LiHe₃⁸⁺ as a butterfly: a lower bound from the local energy, built term by term

An electron moves around these fixed nuclei, with positions (x, y, z) in bohr:
  1: charge 3 at (0, 0.157, −0.071)
  2: charge 2 at (0, −0.343, −0.071)
  3: charge 2 at (0.375, −0.093, 0.154)
  4: charge 2 at (−0.375, −0.093, 0.154)
E is the ground-state energy. In atomic units, without the constant repulsion between the nuclei, H = −∇²/2 + V, where V is the sum over the nuclei of −(charge)/(distance from the nucleus). Write Δ for ∇².
A variational calculation with many Gaussians gives E ≈ −16.99 (computed). The task is to prove a lower bound without a basis set.

Terms that are alike share a coefficient, and are written as sums:
  Σ is over all the nuclei
  Σ_A is over nucleus 1
  Σ_B is over nucleus 2
  Σ_C is over nuclei 3 and 4
  Σ_K is over the pair (1, 2), 0.50 apart
  Σ_L is over the pairs (1, 3) and (1, 4), 0.50 apart
  Σ_M is over the pairs (2, 3) and (2, 4), 0.50 apart
  Σ_T is over the triples (1, 2, 3) and (1, 2, 4)
Inside a sum, a, b and d are the electron's distances from the first, second and third nucleus. So |∇a| = 1 and Δa = 2/a, and c = ∇a·∇b is the cosine of the angle between the directions to the two nuclei. Also r² = x² + y² + z².

The local energy of φ = exp(−S) is
  W = Hφ/φ = V + ΔS/2 − |∇S|²/2.
For any state ψ, integration by parts gives ⟨ψ|H − W|ψ⟩ = ∫|∇ψ − ψ∇φ/φ|²/2 ≥ 0, so E ≥ inf W (Barta's inequality). Here S must be finite inside the region. It may have cusps, but no kink across a surface, which would add a delta function to W. W is concave in the coefficients of S, so optimizing them is a convex problem with one constraint for each configuration, and only a few constraints are active. Adding a multiple of f to S changes W at the rate Δf/2 − ∇S·∇f. It can raise the best bound by at most its coefficient times the sum of these rates, weighted by the active constraints' Lagrange multipliers. Limits are for ε → 0⁺. Where W diverges, the constraint is that its leading coefficient is not negative, and the rates are those of that coefficient. The rates use the printed coefficients. Multipliers and optimized values are only computed. The multipliers add up to 1, apart from those where W diverges, and negligible ones are left out. “Proved” means that W ≥ the bound was verified for all configurations by interval arithmetic on boxes, with 1/r as a coordinate far away, and with each pole bounded through its coefficient. Proved bounds are rounded down, and the gaps and their percentages come from the bounds and E as printed.

Start with S = α Σ_A(a) + β Σ_B(a) + γ Σ_C(a), a product of orbitals on all the nuclei. W's poles at the nuclei must not be negative, so α ≥ 3, β ≥ 2 and γ ≥ 2. But far away all the ∇a are parallel, so |∇S|² tends to at least 81, and the best bound is only −81/2. S needs each cusp only near its own nucleus.

Each new term comes from a scan of simple ones, with additive constants sized from the variational calculation. Every candidate in turn is added, with all the coefficients roughly optimized, and one is picked by how close its bound comes to the computed E, with a penalty for a long formula. The other candidates shown are sampled afterwards, favouring those that gain, but leaving out any that beat it or nearly tie. Pairs of the candidates shown are tried too, though some may be skipped. A pair is kept only if it looks clearly better than those tried that include the term picked and have no tiny coefficient. The search also tries dropping a term that it added earlier. These tries are reported only when they are adopted.

Round 1. About 320 candidates are tried for a term δf, including these:
  f = Σ_M((a − b)³), Δf = Σ_M(−6a²/b + 30a + 6b²/a − 30b − 12ac + 12bc).
  f = Σ_L((a − b)²), Δf = Σ_L(12 − 4a/b − 4b/a − 4c).
  f = Σ_M(a/(a + b)), Δf = Σ_M(2/(a(a + b)) − 2(2 + c)/(a + b)² − 2a/(b(a + b)²) + 4a(1 + c)/(a + b)³).
  f = ln(Σ(1/(2 + a)⁴)), for which, with m for the sum, ∇m = Σ((−4/(2 + a)⁵)∇a), Δm = Σ(20/(2 + a)⁶ − 8/(a(2 + a)⁵)) and Δf = Δm/m − |∇m|²/m².
  f = ln(2 Σ_A(exp(−2.5a)) + Σ_B(exp(−2.5a)) + Σ_C(exp(−2.5a))).
With all the coefficients optimized again:
  f | best δ | bound
  Σ_M((a − b)³) | no gain (meaning under about 1% of what is left to gain)
  Σ_L((a − b)²) | −0.98 | −21.8
  Σ_M(a/(a + b)) | no gain
  ln(Σ(1/(2 + a)⁴)) | −2.5 | −18.6
  ln(2 Σ_A(exp(−2.5a)) + Σ_B(exp(−2.5a)) + Σ_C(exp(−2.5a))) | −1.6 | −17.5
Keep ln(2 Σ_A(exp(−2.5a)) + Σ_B(exp(−2.5a)) + Σ_C(exp(−2.5a))), so that S = α Σ_A(a) + β Σ_B(a) + γ Σ_C(a) + δ ln(2 Σ_A(exp(−2.5a)) + Σ_B(exp(−2.5a)) + Σ_C(exp(−2.5a))).
With δ = −1.6, γ = 0.21, β = 0.27 and α = 0.4, E ≥ −17.55 is proved, which leaves a gap of 0.56 to the computed E.
At the optimum, the active constraints are:
  (1) (0, −0.19, 0.2), 0.31 from nucleus 2: multiplier 0.51
  (2) (0, 0.32, −0.13), 0.17 from nucleus 1: multiplier 0.37
  (3) (0, −0.47, −0.15), 0.15 from nucleus 2: multiplier 0.09
  (4) (0.14, −0.14, −0.26), 0.31 from nucleus 2: multiplier 0.03

Round 2. About 280 candidates are tried for a term ηf, including these:
  f = ln(Σ(1/(0.5 + a)²)), for which, with m for the sum, ∇m = Σ((−2/(0.5 + a)³)∇a), Δm = Σ(6/(0.5 + a)⁴ − 4/(a(0.5 + a)³)) and Δf = Δm/m − |∇m|²/m².
  f = Σ_A(ln(0.3 + a)), Δf = Σ_A(2/(a(0.3 + a)) − 1/(0.3 + a)²).
  f = Σ_K(ln(a + b)), Δf = Σ_K(2/(a(a + b)) + 2/(b(a + b)) − 2(1 + c)/(a + b)²).
  f = z²/(0.03 + r²), Δf = 2/(0.03 + r²) − 14z²/(0.03 + r²)² + 8r²z²/(0.03 + r²)³.
With all the coefficients optimized again:
  f | rates at (1), (2), (3), (4) | weighted sum | best η | bound
  ln(Σ(1/(0.5 + a)²)) | 0.078, 2.7, 1.0, 2.0 | 1.2 | 0.16 | −17.40
  Σ_A(ln(0.3 + a)) | −1.3, −0.13, −3.6, −1.4 | −1.1 | −0.11 | −17.46
  Σ_K(ln(a + b)) | −0.090, −5.3, −4.1, −0.43 | −2.4 | −0.086 | −17.36
  z²/(0.03 + r²) | −9.2, 3.3, 1.7, −10 | −3.6 | −0.0038 | −17.53
Keep Σ_K(ln(a + b)), so that S = α Σ_A(a) + β Σ_B(a) + γ Σ_C(a) + δ ln(2 Σ_A(exp(−2.5a)) + Σ_B(exp(−2.5a)) + Σ_C(exp(−2.5a))) + η Σ_K(ln(a + b)).
With η = −0.086, δ = −1.51, γ = 0.21, β = 0.446 and α = 0.62, E ≥ −17.37 is proved, which leaves a gap of 0.38.
At the optimum, the active constraints are:
  (1) (0, 0.36, −0.04), 0.21 from nucleus 1: multiplier 0.37
  (2) (0, −0.13, −0.04), 0.22 from nucleus 2: multiplier 0.22
  (3) (0, −0.17, 0.25), 0.36 from nucleus 2: multiplier 0.19
  (4) (0.5, −0.1, 0.22), 0.14 from nucleus 3: multiplier 0.09
  (5) (0, −0.49, −0.07), 0.15 from nucleus 2: multiplier 0.07
  (6) (0, 0.05, 0.3), 0.39 from nucleus 1: multiplier 0.06

Round 3. About 280 candidates are tried for a term ζf, including these:
  f = x²/(0.3 + r²)², Δf = 2/(0.3 + r²)² − 28x²/(0.3 + r²)³ + 24r²x²/(0.3 + r²)⁴.
  f = Σ_L(1/(a + b)), Δf = Σ_L(−2/(a(a + b)²) − 2/(b(a + b)²) + 4(1 + c)/(a + b)³).
  f = Σ_M((a − b)³).
  f = Σ_T(ln(a + b + d)).
  f = Σ_L(b/(0.1 + a)), Δf = Σ_L(2/(b(0.1 + a)) − 2b/(a(0.1 + a)²) − 2c/(0.1 + a)² + 2b/(0.1 + a)³).
With all the coefficients optimized again:
  f | rates at (1), (2), (3), (4), (5), (6) | weighted sum | best ζ | bound
  x²/(0.3 + r²)² | 5.4, 9.9, 6.5, −5.9, 3.4, 6.5 | 5.5 | 0.013 | −17.29
  Σ_L(1/(a + b)) | 17, −6.9, 5.7, 14, 9.5, 7.9 | 8.3 | 0.015 | −17.27
  Σ_M((a − b)³) | 0.22, −2.0, −0.32, −3.3, 2.8, 0.56 | −0.49 | no gain
  Σ_T(ln(a + b + d)) | −9.6, 21, −0.060, −9.7, −7.3, −3.8 | −0.56 | −0.016 | −17.35
  Σ_L(b/(0.1 + a)) | 14, 11, 9.9, 3.4, 2.5, 11 | 11 | 0.00099 | −17.35
Keep Σ_L(1/(a + b)), so that S = α Σ_A(a) + β Σ_B(a) + γ Σ_C(a) + δ ln(2 Σ_A(exp(−2.5a)) + Σ_B(exp(−2.5a)) + Σ_C(exp(−2.5a))) + η Σ_K(ln(a + b)) + ζ Σ_L(1/(a + b)).
With ζ = 0.015, η = −0.08, δ = −1.52, γ = 0.22, β = 0.465 and α = 0.62, E ≥ −17.29 is proved, which leaves a gap of 0.30.
At the optimum, the active constraints are:
  (1) (0, −0.55, −0.06), 0.21 from nucleus 2: multiplier 0.29
  (2) (0, 0.11, 0.29), 0.36 from nucleus 1: multiplier 0.26
  (3) (0, −0.07, 0.04), 0.25 from nucleus 1: multiplier 0.25
  (4) (0, 0.38, −0.01), 0.23 from nucleus 1: multiplier 0.15
  (5) (0.52, −0.09, 0.22), 0.16 from nucleus 3: multiplier 0.05
  (6) (ε, 0.157, −0.071), on nucleus 1: εW → α − 1.75δ + 2η − 7.88ζ − 3 (to three digits), multiplier 0.54

Round 4. About 270 candidates are tried for a term κf, including these:
  f = Σ_K(1/(a + b)), Δf = Σ_K(−2/(a(a + b)²) − 2/(b(a + b)²) + 4(1 + c)/(a + b)³).
  f = ln(Σ_A(exp(−6a)) + 0.03 Σ_B(exp(−6a)) + Σ_C(exp(−6a))).
  f = z²/(0.03 + r²).
  f = z/(0.3 + r²), Δf = 8r²z/(0.3 + r²)³ − 10z/(0.3 + r²)².
  f = z²/(0.3 + r²), Δf = 2/(0.3 + r²) − 14z²/(0.3 + r²)² + 8r²z²/(0.3 + r²)³.
  f = Σ_K(ab/(a + b)), Δf = Σ_K(2a/(b(a + b)) + 2b/(a(a + b)) + 2c/(a + b) − 2a(2 + c)/(a + b)² − 2b(2 + c)/(a + b)² + 4ab(1 + c)/(a + b)³).
With all the coefficients optimized again:
  f | rates at (1), (2), (3), (4), (5), (6) | weighted sum | best κ | bound
  Σ_K(1/(a + b)) | 8.9, 5.7, −18, 8.4, 5.1, −4.0 | −1.1 | −0.046 | −17.253
  ln(Σ_A(exp(−6a)) + 0.03 Σ_B(exp(−6a)) + Σ_C(exp(−6a))) | 17, 9.8, −2.8, 4.9, −6.4, −5.5 | 4.2 | 0.027 | −17.191
  z²/(0.03 + r²) | 2.9, −17, 18, 5.8, 1.1, 0 | 1.8 | no gain
  z/(0.3 + r²) | 0.31, −12, −5.0, −1.1, −1.8, 0 | −4.5 | −0.019 | −17.225
  z²/(0.3 + r²) | 1.6, −4.5, 2.9, 2.3, 0.24, 0 | 0.38 | no gain
  Σ_K(ab/(a + b)) | −0.39, −0.68, 0.11, −0.64, −1.6, 1.0 | 0.10 | no gain
Keep ln(Σ_A(exp(−6a)) + 0.03 Σ_B(exp(−6a)) + Σ_C(exp(−6a))), so that S = α Σ_A(a) + β Σ_B(a) + γ Σ_C(a) + δ ln(2 Σ_A(exp(−2.5a)) + Σ_B(exp(−2.5a)) + Σ_C(exp(−2.5a))) + η Σ_K(ln(a + b)) + ζ Σ_L(1/(a + b)) + κ ln(Σ_A(exp(−6a)) + 0.03 Σ_B(exp(−6a)) + Σ_C(exp(−6a))).
With κ = 0.027, ζ = 0.021, η = −0.04, δ = −1.65, γ = 0.23, β = 0.322 and α = 0.506, E ≥ −17.2 is proved, which leaves a gap of 0.21.
At the optimum, the active constraints with the largest multipliers, apart from those where W diverges, are:
  (1) (0, −0.03, 0.06), 0.23 from nucleus 1: multiplier 0.3
  (2) (0.2, −0.43, 0.18), 0.33 from nucleus 2: multiplier 0.29
  (3) (0, 0.35, −0.13), 0.20 from nucleus 1: multiplier 0.2
  (4) (0.53, −0.11, 0.2), 0.16 from nucleus 3: multiplier 0.09

Round 5. About 240 candidates are tried for a term νf, including these:
  f = Σ_M((a − b)³).
  f = Σ_M(ab/(a + b)), Δf = Σ_M(2a/(b(a + b)) + 2b/(a(a + b)) + 2c/(a + b) − 2a(2 + c)/(a + b)² − 2b(2 + c)/(a + b)² + 4ab(1 + c)/(a + b)³).
  f = x²/(0.3 + r²)².
  f = Σ_T(ln(a² + b² + d²)).
  f = ln(Σ_A(exp(−3a)) + Σ_B(exp(−3a)) + 1.5 Σ_C(exp(−3a))).
With all the coefficients optimized again:
  f | best ν | bound
  Σ_M((a − b)³) | no gain
  Σ_M(ab/(a + b)) | −0.11 | −17.152
  x²/(0.3 + r²)² | 0.0046 | −17.184
  Σ_T(ln(a² + b² + d²)) | 0.0027 | −17.186
  ln(Σ_A(exp(−3a)) + Σ_B(exp(−3a)) + 1.5 Σ_C(exp(−3a))) | 0.037 | −17.187
Keep Σ_M(ab/(a + b)), so that S = α Σ_A(a) + β Σ_B(a) + γ Σ_C(a) + δ ln(2 Σ_A(exp(−2.5a)) + Σ_B(exp(−2.5a)) + Σ_C(exp(−2.5a))) + η Σ_K(ln(a + b)) + ζ Σ_L(1/(a + b)) + κ ln(Σ_A(exp(−6a)) + 0.03 Σ_B(exp(−6a)) + Σ_C(exp(−6a))) + ν Σ_M(ab/(a + b)).
With ν = −0.11, κ = 0.025, ζ = 0.02, η = −0.05, δ = −1.68, γ = 0.237, β = 0.384 and α = 0.48, E ≥ −17.159 is proved, which leaves a gap of 0.17.

So far, S = 0.48 Σ_A(a) + 0.384 Σ_B(a) + 0.237 Σ_C(a) − 1.68 ln(2 Σ_A(exp(−2.5a)) + Σ_B(exp(−2.5a)) + Σ_C(exp(−2.5a))) − 0.05 Σ_K(ln(a + b)) + 0.02 Σ_L(1/(a + b)) + 0.025 ln(Σ_A(exp(−6a)) + 0.03 Σ_B(exp(−6a)) + Σ_C(exp(−6a))) − 0.11 Σ_M(ab/(a + b))
gives E ≥ −17.159. The gap is 0.99% of the binding energy, −E.

The search went further. Those steps are left out, as each gained little or was not proved, but they did lead to a better bound. The best one proved is E ≥ −17.135, which leaves a gap of 0.15, and comes from
  S = 0.439 Σ_A(a) + 0.367 Σ_B(a) + 0.213 Σ_C(a) − 1.69 ln(2 Σ_A(exp(−2.5a)) + Σ_B(exp(−2.5a)) + Σ_C(exp(−2.5a))) − 0.055 Σ_K(ln(a + b)) + 0.02 Σ_L(1/(a + b)) + 0.024 ln(Σ_A(exp(−6a)) + 0.03 Σ_B(exp(−6a)) + Σ_C(exp(−6a))) − 0.1 Σ_M(ab/(a + b)) + 0.08√(0.1 + r²).